Bottom of the lowest band, from local energies, in a square lattice with plane group p4gm

A particle in the infinite continuum has H = −∇² + V, where

V = −0.5 C₁ − 0.2 C₂ − 0.2 C₃ − 0.2 C₄
C₁ = cos x cos y
C₂ = cos 2x + cos 2y
C₃ = sin 2x sin y − sin x sin 2y
C₄ = cos 3x cos y + cos x cos 3y

Lengths are in units of a/2π and energies of (2πħ/a)²/2m, for a square of side a. Reciprocal vectors G = (h, j) have integer entries, and |G|² = h² + j². Bound the least energy E₀, which is measured from V's mean.

Bounds are rounded outwards (lower ones down, upper ones up). Percentages come from the printed numbers.

Term by term V ≥ −(0.5×1 + 0.2×2 + 0.2×2 + 0.2×2) = −1.7, and subdividing the cell proves V ≥ v = −1.31. To improve on E₀ ≥ −1.31, write H = (∇ + ∇S)†·(∇ + ∇S) + ε, with S real and periodic. Here ε = V + ∇²S − |∇S|² is the local energy of exp(−S). The first term is nonnegative and annihilates exp(−S), so min ε ≤ E₀ ≤ max ε (Barta).

Build S from C₁, C₂, C₃ and C₄. Each symmetrized wave C below has −∇²C = tC, so its coefficient in ∇Cᵢ·∇Cⱼ is that in CᵢCⱼ times (tᵢ + tⱼ − t)/2.

wave | t | size at most
C₁ | 2 | 1
C₂ | 4 | 2
C₃ | 5 | 2
C₄ | 10 | 2
C₅ = cos 2x cos 2y | 8 | 1
C₆ = sin 3x sin 2y − sin 2x sin 3y | 13 | 2
C₇ = cos 4x + cos 4y | 16 | 2
C₈ = sin 4x sin y − sin x sin 4y | 17 | 2
C₉ = cos 3x cos 3y | 18 | 1
C₁₀ = cos 4x cos 2y + cos 2x cos 4y | 20 | 2
C₁₁ = sin 4x sin 3y − sin 3x sin 4y | 25 | 2
C₁₂ = cos 5x cos y + cos x cos 5y | 26 | 2
C₁₃ = sin 5x sin 2y − sin 2x sin 5y | 29 | 2
C₁₄ = cos 4x cos 4y | 32 | 1
C₁₅ = cos 6x + cos 6y | 36 | 2
C₁₆ = cos 6x cos 2y + cos 2x cos 6y | 40 | 2

C₁² = 1/4 + (1/4) C₂ + (1/4) C₅, so |∇C₁|² = 1/2 − (1/2) C₅
C₁C₂ = C₁ + (1/2) C₄, so ∇C₁·∇C₂ = 2 C₁ − C₄
C₁C₃ = −(1/4) C₃ + (1/4) C₆, so ∇C₁·∇C₃ = −(1/4) C₃ − (3/4) C₆
C₁C₄ = (1/4) C₂ + (1/2) C₅ + (1/4) C₇ + (1/4) C₁₀, so ∇C₁·∇C₄ = C₂ + C₅ − (1/2) C₇ − C₁₀
C₂² = 1 + 2 C₅ + (1/2) C₇, so |∇C₂|² = 4 − 2 C₇
C₂C₃ = −(1/2) C₃ − (1/2) C₆ + (1/2) C₈, so ∇C₂·∇C₃ = −C₃ + C₆ − 2 C₈
C₂C₄ = C₁ + (1/2) C₄ + C₉ + (1/2) C₁₂, so ∇C₂·∇C₄ = 6 C₁ + C₄ − 2 C₉ − 3 C₁₂
C₃² = 1/2 − (1/2) C₁ − (1/4) C₂ + (1/2) C₄ − (1/4) C₇ − (1/2) C₉ + (1/4) C₁₀, so |∇C₃|² = 5/2 − 2 C₁ − (3/4) C₂ + (3/4) C₇ + 2 C₉ − (5/4) C₁₀
C₃C₄ = (1/2) C₃ − (1/4) C₆ − (1/4) C₈ − (1/4) C₁₁ + (1/4) C₁₃, so ∇C₃·∇C₄ = (5/2) C₃ − (1/4) C₆ + (1/4) C₈ + (5/4) C₁₁ − (7/4) C₁₃
C₄² = 1/2 + (1/4) C₂ + (1/2) C₅ + (1/2) C₁₀ + (1/2) C₁₄ + (1/4) C₁₅ + (1/4) C₁₆, so |∇C₄|² = 5 + 2 C₂ + 3 C₅ − 3 C₁₄ − 2 C₁₅ − (5/2) C₁₆

For S = s₁C₁ + s₂C₂ + s₃C₃ + s₄C₄, ε has mean −0.5 s₁² − 4 s₂² − 2.5 s₃² − 5 s₄², and its terms include C₁ times −0.5 − 2 s₁ − 4 s₁s₂ − 12 s₂s₄ + 2 s₃², C₂ times −0.2 − 4 s₂ − 2 s₁s₄ + 0.75 s₃² − 2 s₄², C₃ times −0.2 − 5 s₃ + 0.5 s₁s₃ + 2 s₂s₃ − 5 s₃s₄ and C₄ times −0.2 − 10 s₄ + 2 s₁s₂ − 2 s₂s₄.

The coefficients −0.25, −0.05, −0.04 and −0.02 would make ∇²S cancel V. Tuned for a term-by-term estimate, S = −0.28 C₁ − 0.052 C₂ − 0.039 C₃ − 0.017 C₄ gives
ε = −0.0552635 − 0.005806 C₁ − 0.00095725 C₂ + 0.001201 C₃ − 0.002648 C₄ + 0.028813 C₅ + 0.0126555 C₆ + 0.00902725 C₇ + 0.0077805 C₈ + 0.000494 C₉ + 0.01142125 C₁₀ − 0.0016575 C₁₁ + 0.005304 C₁₂ + 0.0023205 C₁₃ + 0.000867 C₁₄ + 0.000578 C₁₅ + 0.0007225 C₁₆.
The waves add up to at most 0.14853 in size, so E₀ ≥ −0.2038.

Tuned for the true minimum, S = −0.27 C₁ − 0.053 C₂ − 0.039 C₃ − 0.015 C₄ gives
ε = −0.0526135 − 0.023738 C₁ + 0.00459075 C₂ + 0.001474 C₃ − 0.02297 C₄ + 0.027675 C₅ + 0.0119535 C₆ + 0.00852725 C₇ + 0.0079755 C₈ + 0.000138 C₉ + 0.01000125 C₁₀ − 0.0014625 C₁₁ + 0.00477 C₁₂ + 0.0020475 C₁₃ + 0.000675 C₁₄ + 0.00045 C₁₅ + 0.0005625 C₁₆.
Subdivision proves −0.0893 ≤ ε ≤ 0.085 everywhere.

Since min ε is concave in S, it can be maximized numerically, and then proved by subdivision. The listed waves join S in order of their terms' sizes in the last ε above. The shortfall is measured from the upper end of −0.0557105 ≤ E₀ ≤ −0.0557104, which Ritz's method and a Schur complement give in 461 fully symmetric functions (the ground state is positive, so it has that symmetry).

waves in S | rounded coefficients of C₁, C₂, C₃, C₄ | E₀ ≥ | relative shortfall | time
C₁, C₂, C₃ and C₄ | −0.27, −0.054, −0.040, −0.015 | −0.0873 | 57% | 37 ms
+ C₅, C₆ | −0.28, −0.052, −0.039, −0.016 | −0.0798 | 43% | 38 ms
+ C₇, C₈, C₁₀ | −0.28, −0.052, −0.038, −0.017 | −0.0613 | 10% | 87 ms
+ C₉, C₁₁, C₁₂, C₁₃, C₁₄, C₁₅, C₁₆ | −0.28, −0.052, −0.039, −0.017 | −0.05662 | 1.6% | 0.2 s
+ 16 more from the previous row's ε | −0.28, −0.052, −0.039, −0.017 | −0.055727 | 0.030% | 0.9 s

Add one wave to C₁, C₂, C₃ and C₄ and optimize again, for six of the twelve others. C₅ with a rounded coefficient of 0.0050 gives E₀ ≥ −0.0836 (removing 12% of the shortfall), C₆ with 0.0013 gives −0.0819 (17%), C₇ with 0.00044 gives −0.0835 (12%), C₈ with 0.00065 gives −0.0828 (14%), C₁₀ with 0.0010 gives −0.0842 (9.8%) and C₁₂ with 0.00018 gives −0.0863 (3.2%).

Second-order perturbation theory gives −0.5²×(1/4)/2 − 0.2²×1/4 − 0.2²×(1/2)/5 − 0.2²×(1/2)/10 ≈ −0.04725, which is provably too high, by about 15% of |E₀|.